TM gap above band 4 of a square photonic crystal of square rods, with plane group p4

Light in the plane of an infinite crystal obeys −∇²E = (2πν)² εE, for the field perpendicular to the plane, where ν is 1 over the vacuum wavelength. The cell is spanned by perpendicular vectors of length 1. With centres in fractional coordinates, ε = 9 in squares of side 0.18 (parallel to the axes) centred at (1/4, 0.6), (0.4, 1/4), (0.6, 3/4) and (3/4, 0.4); and ε = 1 elsewhere. Bound max ν₄(k) and min ν₅(k) over the Brillouin zone.

Bounds, including that on |k|, are rounded outwards (lower ones down, upper ones up). So are the percentages that bound gap/midgap, which come from the printed bounds on ν.

Wave vectors are listed in the reciprocal basis, so exp(2πi G·r) is periodic for integers G = (h, j), and |G|² = h² + j². The squares fill f = 4×0.18² ≈ 0.1296 of the cell. So ε has mean 2.037 and Fourier coefficients 8 × f F S, where F is the product of sin x/x at x = π × side × each Cartesian component of G, and S is the mean of exp(−2πi G·r) over the centres. These are the first few, with each entry calculated from unrounded values:

G | G² | F | S | coefficient
(1, 0) | 1 | 0.948 | −0.405 | −0.397
(1, 1) | 2 | 0.898 | 0 | 0
(2, 0) | 4 | 0.800 | −0.345 | −0.287
(2, 1) | 5 | 0.758 | 0.880 | 0.692
(1, 2) | 5 | 0.758 | −0.071 | −0.056
(2, 2) | 8 | 0.640 | −0.309 | −0.205
(3, 0) | 9 | 0.585 | 0.155 | 0.094

Write [g] for a function's matrix in the kept plane waves. Ritz's method, with [ε], gives upper bounds. By Cauchy–Schwarz, multiplication by a positive g is at least the operator that is [1/g]⁻¹ on those waves and 0 on the rest. Apply that to g = c − ε, with a constant c > 9. The omitted waves then decouple and see ε = c. So replacing [ε] by c − [1/g]⁻¹ gives lower bounds, so long as each omitted wave has |k + G|² ≥ cν².

Symmetry and time reversal leave 1/4 of the zone, a triangle with corners Γ = (0, 0), M = (1/2, 1/2) and M′ = (1/2, −1/2). There |k| ≤ 0.7072, so c = (least omitted |G| − 0.7072)²/0.91², rounded down, serves up to ν = 0.91. Where a coarse search puts the edges:

waves | next G² | c | ν₄ at X = (1/2, 0) | ν₅ at Γ | time
13 | 5 | 2.82 | ≤ 0.703, no lower bound | ≤ 0.829, no lower bound | 3 ms
45 | 16 | 13 | [0.587, 0.646] | [0.746, 0.805] | 10 ms
137 | 45 | 43.4 | [0.6311, 0.6373] | [0.7924, 0.7971] | 40 ms
349 | 113 | 118 | [0.6354, 0.6366] | [0.79536, 0.79628] | 0.3 s

With 349 waves, the symmetry points and corners have:

k | vacuum ν² | ν₄ | ν₅
Γ | 0, 1 (×4) | [0.615, 0.617] | [0.795, 0.797]
X = (1/2, 0) | 1/4 (×2), 5/4 (×4) | [0.635, 0.637] | [0.853, 0.855]
M | 1/2 (×4), 5/2 (×8) | [0.572, 0.574] | [0.830, 0.832]

The quadratic form is convex in k. So on a triangle, the top Ritz value in the centre's four lowest states is greatest at a corner, and bounds ν₄ from above. Five triangles give ν₄ ≤ 0.6768:

corners | its ν there
Γ, (1/4, 1/4), (1/2, 0) | 0.6464, 0.6493, 0.6542
Γ, (1/2, 0), (1/4, −1/4) | 0.6404, 0.6659, 0.6482
(1/4, −1/4), (1/2, −1/4), M′ | 0.6548, 0.6229, 0.5843
(1/4, −1/4), (1/2, 0), (1/2, −1/4) | 0.6410, 0.6633, 0.6243
(1/4, 1/4), M, (1/2, 0) | 0.6454, 0.6004, 0.6768

For ν₅, take the lower-bound form, replace it by its tangent in k at the centre, and add a large penalty, of rank four, on its own four lowest states there. The least eigenvalue is then at most ν₅², and concave in k, so it's least at a corner. Five triangles give ν₅ ≥ 0.7438:

corners | its ν there
Γ, (1/4, 0), (1/4, −1/4) | 0.7659, 0.8134, 0.8097
Γ, (1/4, 1/4), (1/2, 0) | 0.7438, 0.8059, 0.8156
(1/4, −1/4), (1/2, 0), M′ | 0.8139, 0.8060, 0.7818
(1/4, 0), (1/2, 0), (1/4, −1/4) | 0.8150, 0.8321, 0.8084
(1/4, 1/4), M, (1/2, 0) | 0.8150, 0.7817, 0.8074

Now bisect the worst cell repeatedly, each half keeping its parent's bound if that is better.

triangles | max ν₄ ≤ | min ν₅ ≥ | gap/midgap ≥ | time
1 + 1 | 0.7549 | 0.5696 | not proved | 0.1 s
5 + 5 | 0.6768 | 0.7438 | 9.4% | 0.6 s
20 + 20 | 0.6440 | 0.7948 | 20.9% | 2.5 s
80 + 80 | 0.6375 | 0.7953 | 22.0% | 10 s
240 + 80 | 0.6368 | 0.7953 | 22.1% | 15 s

So 0.6368 < ν < 0.7953 has no TM mode. Conversely ν₄ ≥ 0.6354 at X = (1/2, 0) and ν₅ ≤ 0.79628 at Γ, which encloses both edges and limits the ratio to 22.5%. Before rounding, the cutoff's uncertainty in those two levels makes up 92% of the enclosures' combined width. Those two Ritz states hold 87% and 32% of their electric energy where ε = 9.

TE modes fill this gap: band 2 runs from below 0.466 at X = (1/2, 0) to above 0.808 at Γ.

With 145 waves and other sizes:

side | max ν₄ | min ν₅
0.15 | [0.688, 0.701] | [0.827, 0.834]
0.17 | [0.646, 0.658] | [0.803, 0.810]
0.19 | [0.611, 0.622] | [0.776, 0.783]
0.21 | [0.583, 0.592] | [0.743, 0.752]

Raising ε anywhere lowers every frequency, so 0.701 < ν < 0.743 stays free of TM modes even if each side errs independently by up to 0.03.